Which excitation classes a density-matrix bound needs: the guanidinium ion (CH₆N₃⁺) with C–N1 at 2.3 Å, (10e, 9o)

The model geometry is planar D3h, with these bond lengths in Å: each C–N 1.33; N1–H1, N1–H2, N2–H3, N2–H4, N3–H5, N3–H6 1.01. Angle: H1–N1–C 121°. From there C–N1 is set to 2.3 Å, the pieces moving rigidly. H is the Coulomb Hamiltonian of 10 electrons in the 9 natural orbitals of a ¹A₁ CASSCF/6-31G solution, with 11 inner orbitals (6 a₁, 1 b₁, 4 b₂) kept full. This finite model is defined by its integrals in double precision, and its lower bounds say nothing about the continuum.

Orbitals (C2v labels; main atomic weights):
1 (a₁): σ(C–N2, C–N3); N2/N3 2p 48%, C 2s 37%
2 (b₂): σ(C–N2, C–N3); N2/N3 2p 48%, C 2p 40%
3 (b₁): π(C–N2, C–N3); N2/N3 2p 62%, C 2p 38%
4 (a₂): nonbonding π; N2/N3 2p 99%
5 (a₁): σ(C–N1); N1 2p 40%, C 2p 37%
6 (a₁): σ*(C–N1); N1 2p 42%, C 2p 29%
7 (b₁): π*(C–N2, C–N3); C 2p 61%, N2/N3 2p 37%
8 (a₁): σ*(C–N2, C–N3); C 2s 34%, N2/N3 2p 29%, C 2p 21%
9 (b₂): σ*(C–N2, C–N3); C 2p 52%, N2/N3 2p 28%

The determinant Φ with occupations |222220000⟩ lies at −204.2068 hartree. E is H's lowest singlet eigenvalue, in millihartree (mEh) from there, and −E will be called the correlation energy. If operators are sorted by whether each index is filled or empty in Φ, which classes tighten the lower bound?

Energy bounds are rounded outwards (lower ones down, upper ones up). The gaps and percentages that follow come from the printed numbers.

⟨H⟩ is linear in the one- and two-electron density matrices (the moments), so its minimum under conditions that every state obeys is a lower bound, here certified in interval arithmetic. The minimizing moments are called the optimum. With annihilators a, occupations n = a†a and their total N, ⟨B†B⟩ ≥ 0 for any linear combination B of monomials aa (D), a†a† (Q) or a†a (G). For aaa (T1) or a†aa (T2), the three-electron terms cancel in ⟨B†B + BB†⟩ ≥ 0. The moments are spin-invariant, and obey the sum rules ⟨X(N − 10)⟩ = ⟨XS_z⟩ = 0 for X = 1 or a†a.

Full CI (1,380 ¹A₁ functions) gives a state Ψ with the leading weights |222220000⟩ 0.838, |222202000⟩ 0.109, |222020200⟩ 0.0077, |212120110⟩ 0.0052, |220220200⟩ 0.0049, |211220101⟩ 0.0048 and occupations 1.983, 1.974, 1.972, 1.971, 1.763, 0.237, 0.056, 0.023, 0.020. Ψ proves E ≤ −165.889 and is numerically exact, so a lower bound's gap to that is its own slack. DQG gives E ≥ −190.8 in 0.5 s, a gap of 24.911 mEh, or 15% of the correlation energy.

Write o for an annihilator on the filled orbitals 1, 2, 3, 4 and 5, and v for one on the empty 6, 7, 8 and 9. The column Φ has ⟨B†B⟩, or ⟨B†B + BB†⟩, in Φ for a monomial B on distinct spin orbitals. Moments are uncertified. Barring one class of monomials from the B of DQG gives:
class | monomials | Φ | E ≥ without it | factor on the gap
oo (D) | C(10,2) = 45 | 1 | −194.8 | ×1.16
ov (D) | 10×8 = 80 | 0 | −193.1 | ×1.09
vv (D) | C(8,2) = 28 | 0 | −195.3 | ×1.18
o†o† (Q) | C(10,2) = 45 | 0 | −201.7 | ×1.44
o†v† (Q) | 10×8 = 80 | 0 | −197.6 | ×1.27
v†v† (Q) | C(8,2) = 28 | 1 | −200.8 | ×1.40
o†o (G) | 10×10 = 100 | 0 | −327.1 | ×6.47
o†v (G) | 10×8 = 80 | 0 | −652 | ×19.5
v†o (G) | 8×10 = 80 | 1 | −608 | ×17.7
v†v (G) | 8×8 = 64 | 0 | −304.6 | ×5.57

Without vv, the optimum violates D, for example on orbitals 5 [σ(C–N1)], 6 [σ*(C–N1)] and 9 [σ*(C–N2, C–N3)]. Take B₁ = a₅↓a₅↑, B₂ = a₆↓a₆↑ and B₃ = a₉↓a₉↑.
rounded mean of | Ψ | optimum
B₁†B₁ = n₅↑n₅↓ | 0.878 | 0.875
B₂†B₂ = n₆↑n₆↓ | 0.115 | 0.120
B₃†B₃ = n₉↑n₉↓ | 0.003 | 0.006
B₁†B₂ = a†₅↑a†₅↓a₆↓a₆↑ | −0.316 | −0.320
B₁†B₃ = a†₅↑a†₅↓a₉↓a₉↑ | −0.006 | −0.039
B₂†B₃ = a†₆↑a†₆↓a₉↓a₉↑ | 0.002 | −0.009
For B = B₁ + 2B₂ + 2B₃, the last column gives ⟨B†B⟩ = 0.875 + 4×0.120 + 4×0.006 − 4×0.320 − 4×0.039 − 8×0.009 = −0.129, against 0.078 in Ψ.

Without o†o†, the optimum violates Q, for example on orbitals 4 [nonbonding π] and 7 [π*(C–N2, C–N3)]. Take B₁ = a†₇↑a†₇↓ and B₂ = a†₄↑a†₄↓.
rounded mean of | Ψ | optimum
B₁†B₁ = (1−n₇↑)(1−n₇↓) = 1 − n₇↑ − n₇↓ + n₇↑n₇↓ | 0.960 | 0.953
B₂†B₂ = (1−n₄↑)(1−n₄↓) = 1 − n₄↑ − n₄↓ + n₄↑n₄↓ | 0.009 | −0.005
B₁†B₂ = a₇↓a₇↑a†₄↑a†₄↓ = a†₄↑a†₄↓a₇↓a₇↑ | −0.091 | −0.129
The last column's −0.005 for B₂ is already impossible, and the cross term makes it worse. For B = B₁ + 5B₂, ⟨B†B⟩ = 0.953 − 25×0.005 − 10×0.129 = −0.462, against 0.275 in Ψ.

Without o†v, the optimum violates G, for example on orbitals 1 [σ(C–N2, C–N3)], 5 [σ(C–N1)], 6 [σ*(C–N1)] and 8 [σ*(C–N2, C–N3)]. Take B₁ = a†₆↑a₅↑, B₂ = a†₅↓a₆↓ and B₃ = a†₁↑a₈↑.
rounded mean of | Ψ | optimum
B₁†B₁ = n₅↑(1−n₆↑) = n₅↑ − n₅↑n₆↑ | 0.879 | 0.783
B₂†B₂ = (1−n₅↓)n₆↓ = n₆↓ − n₅↓n₆↓ | 0.116 | 0.144
B₃†B₃ = (1−n₁↑)n₈↑ = n₈↑ − n₁↑n₈↑ | 0.005 | 0.060
B₁†B₂ = a†₅↑a₆↑a†₅↓a₆↓ = a†₅↑a†₅↓a₆↓a₆↑ | −0.316 | −0.303
B₁†B₃ = a†₅↑a₆↑a†₁↑a₈↑ = −a†₁↑a†₅↑a₈↑a₆↑ | −0.006 | −0.196
B₂†B₃ = a†₆↓a₅↓a†₁↑a₈↑ = −a†₁↑a†₆↓a₈↑a₅↓ | 0.003 | −0.029
For B = B₁ + 2B₂ + 2B₃, the last column gives ⟨B†B⟩ = 0.783 + 4×0.144 + 4×0.060 − 4×0.303 − 4×0.196 − 8×0.029 = −0.629, against 0.099 in Ψ.

Now add one three-index class to DQG. An eigenvalue is the least value of a condition's mean square over B with coefficients of norm 1, here at the DQG optimum (– if above −10⁻⁵).
class | monomials | Φ | eigenvalue | E ≥ | gap closed
ooo (T1) | C(10,3) = 120 | 1 | – | −190.8 | 0%
oov (T1) | C(10,2)×8 = 360 | 0 | −0.0052 | −186.8 | 16%
ovv (T1) | 10×C(8,2) = 280 | 0 | −0.0044 | −188.6 | 8.8%
vvv (T1) | C(8,3) = 56 | 1 | – | −190.8 | 0%
o†oo (T2) | 10×C(10,2) = 450 | 0 | −0.0047 | −190.4 | 1.6%
o†ov (T2) | 10×10×8 = 800 | 0 | −0.0069 | −186.4 | 18%
o†vv (T2) | 10×C(8,2) = 280 | 1 | – | −190.8 | 0%
v†oo (T2) | 8×C(10,2) = 360 | 1 | – | −190.8 | 0%
v†ov (T2) | 8×10×8 = 640 | 0 | −0.0048 | −187.9 | 12%
v†vv (T2) | 8×C(8,2) = 224 | 0 | – | −190.8 | 0%

Within o†ov, the DQG optimum violates T2, for example on orbitals 3 [π(C–N2, C–N3)], 5 [σ(C–N1)], 6 [σ*(C–N1)] and 7 [π*(C–N2, C–N3)]. Take B₁ = a†₅↓a₆↓a₃↑ and B₂ = a†₅↓a₇↓a₅↑ (braces are anticommutators).
rounded mean of | Ψ | DQG
{B₁†, B₁} = n₃↑(1−n₅↓)n₆↓ + (1−n₃↑)n₅↓(1−n₆↓) = n₅↓ − n₃↑n₅↓ + n₃↑n₆↓ − n₅↓n₆↓ | 0.1237 | 0.1255
{B₂†, B₂} = n₅↑(1−n₅↓)n₇↓ + (1−n₅↑)n₅↓(1−n₇↓) | 0.0038 | 0.0009
{B₁†, B₂} = [(1−n₅↓) + n₅↓]a†₃↑a†₆↓a₇↓a₅↑ = a†₃↑a†₆↓a₇↓a₅↑ | 0.0127 | 0.0217
In the last column the cross term's size exceeds the Cauchy–Schwarz limit √(0.1255×0.0009) = 0.0106. For B = B₁ − 4B₂, ⟨B†B + BB†⟩ = 0.1255 + 16×0.0009 − 8×0.0217 = −0.0337, against 0.0829 in Ψ. Alone, this 2×2 block gains next to nothing.

Two classes in the same B also bring their cross terms. The best six of the 21 pairs within T1 or T2:
pair | their separate shares | E ≥ | gap closed
o†oo with v†ov | 1.6% and 12% | −181.07 | 39%
o†ov with v†vv | 18% and 0% | −181.50 | 37%
o†ov with v†ov | 18% and 12% | −182.04 | 35%
oov with ovv | 16% and 8.8% | −182.25 | 34%
o†ov with v†oo | 18% and 0% | −182.82 | 32%
ovv with ooo | 8.8% and 0% | −183.56 | 29%

Across o†oo and v†ov, the DQG optimum violates T2, for example on orbitals 3 [π(C–N2, C–N3)], 4 [nonbonding π], 5 [σ(C–N1)], 6 [σ*(C–N1)] and 7 [π*(C–N2, C–N3)]. Take B₁ = a†₅↑a₄↑a₃↑, B₂ = a†₅↓a₄↑a₃↓, B₃ = a†₆↑a₇↑a₄↑ and B₄ = a†₆↓a₇↓a₄↑.
rounded mean of | Ψ | DQG
{B₁†, B₁} = n₃↑n₄↑(1−n₅↑) + (1−n₃↑)(1−n₄↑)n₅↑ = n₅↑ + n₃↑n₄↑ − n₃↑n₅↑ − n₄↑n₅↑ | 0.115 | 0.119
{B₂†, B₂} = n₃↓n₄↑(1−n₅↓) + (1−n₃↓)(1−n₄↑)n₅↓ | 0.115 | 0.118
{B₃†, B₃} = n₄↑(1−n₆↑)n₇↑ + (1−n₄↑)n₆↑(1−n₇↑) | 0.013 | 0.007
{B₄†, B₄} = n₄↑(1−n₆↓)n₇↓ + (1−n₄↑)n₆↓(1−n₇↓) | 0.017 | 0.005
{B₁†, B₂} = −[n₄↑ + (1−n₄↑)]a†₃↑a†₅↓a₅↑a₃↓ = −a†₃↑a†₅↓a₅↑a₃↓ | 0.002 | 0.004
{B₁†, B₃} = −[n₄↑ + (1−n₄↑)]a†₃↑a†₆↑a₇↑a₅↑ = −a†₃↑a†₆↑a₇↑a₅↑ | −0.013 | −0.019
{B₁†, B₄} = −[n₄↑ + (1−n₄↑)]a†₃↑a†₆↓a₇↓a₅↑ = −a†₃↑a†₆↓a₇↓a₅↑ | −0.013 | −0.022
{B₂†, B₃} = −[n₄↑ + (1−n₄↑)]a†₃↓a†₆↑a₇↑a₅↓ = −a†₃↓a†₆↑a₇↑a₅↓ | −0.013 | −0.022
{B₂†, B₄} = −[n₄↑ + (1−n₄↑)]a†₃↓a†₆↓a₇↓a₅↓ = −a†₃↓a†₆↓a₇↓a₅↓ | −0.013 | −0.019
{B₃†, B₄} = −[n₄↑ + (1−n₄↑)]a†₆↓a†₇↑a₇↓a₆↑ = −a†₆↓a†₇↑a₇↓a₆↑ | 0.002 | 0.000
For B = B₁ + B₂ + 3B₃ + 3B₄, the last column gives ⟨B†B + BB†⟩ = 0.119 + 0.118 + 9×0.007 + 9×0.005 + 2×0.004 − 6×0.019 − 6×0.022 − 6×0.022 − 6×0.019 + 18×0.000 = −0.139, against 0.228 in Ψ. Alone, this 4×4 block gains next to nothing.

Across o†ov and v†vv, the DQG optimum violates T2, for example on orbitals 2 [σ(C–N2, C–N3)], 4 [nonbonding π], 7 [π*(C–N2, C–N3)] and 8 [σ*(C–N2, C–N3)]. Take B₁ = a†₂↓a₈↑a₄↑ and B₂ = a†₈↓a₈↑a₇↑.
rounded mean of | Ψ | DQG
{B₁†, B₁} = (1−n₂↓)n₄↑n₈↑ + n₂↓(1−n₄↑)(1−n₈↑) = n₂↓ − n₂↓n₄↑ − n₂↓n₈↑ + n₄↑n₈↑ | 0.0130 | 0.0205
{B₂†, B₂} = n₇↑n₈↑(1−n₈↓) + (1−n₇↑)(1−n₈↑)n₈↓ | 0.0060 | 0.0020
{B₁†, B₂} = [n₈↑ + (1−n₈↑)]a†₄↑a†₈↓a₇↑a₂↓ = a†₄↑a†₈↓a₇↑a₂↓ | 0.0050 | 0.0086
In the last column the cross term's size exceeds the Cauchy–Schwarz limit √(0.0205×0.0020) = 0.0064. For B = B₁ − 2B₂, ⟨B†B + BB†⟩ = 0.0205 + 4×0.0020 − 4×0.0086 = −0.0059, against 0.0170 in Ψ. Alone, this 2×2 block gains next to nothing.

From the best pair, classes are added according to the eigenvalue that they expose at the last optimum.
added | eigenvalue | spin-adapted operators | E ≥ | gap over −E | DQG gap closed | seconds
o†oo, v†ov | −0.0089 | 415 | −181.07 | 9.2% | 39% | 1.4
o†vv | −0.0071 | 525 | −175.67 | 5.9% | 61% | 1.7
o†ov | −0.0051 | 825 | −171.54 | 3.4% | 77% | 4.3
v†vv | −0.00098 | 913 | −169.03 | 1.9% | 87% | 5.4
v†oo | −0.00054 | 1053 | −166.803 | 0.55% | 96% | 6.9
ooo, oov, ovv, vvv | not calculated | 1377 | −166.803 | 0.55% | 96% | 8.0

With 30% of the operators, o†oo and v†ov bring 41% of what all of T1 and T2 bring.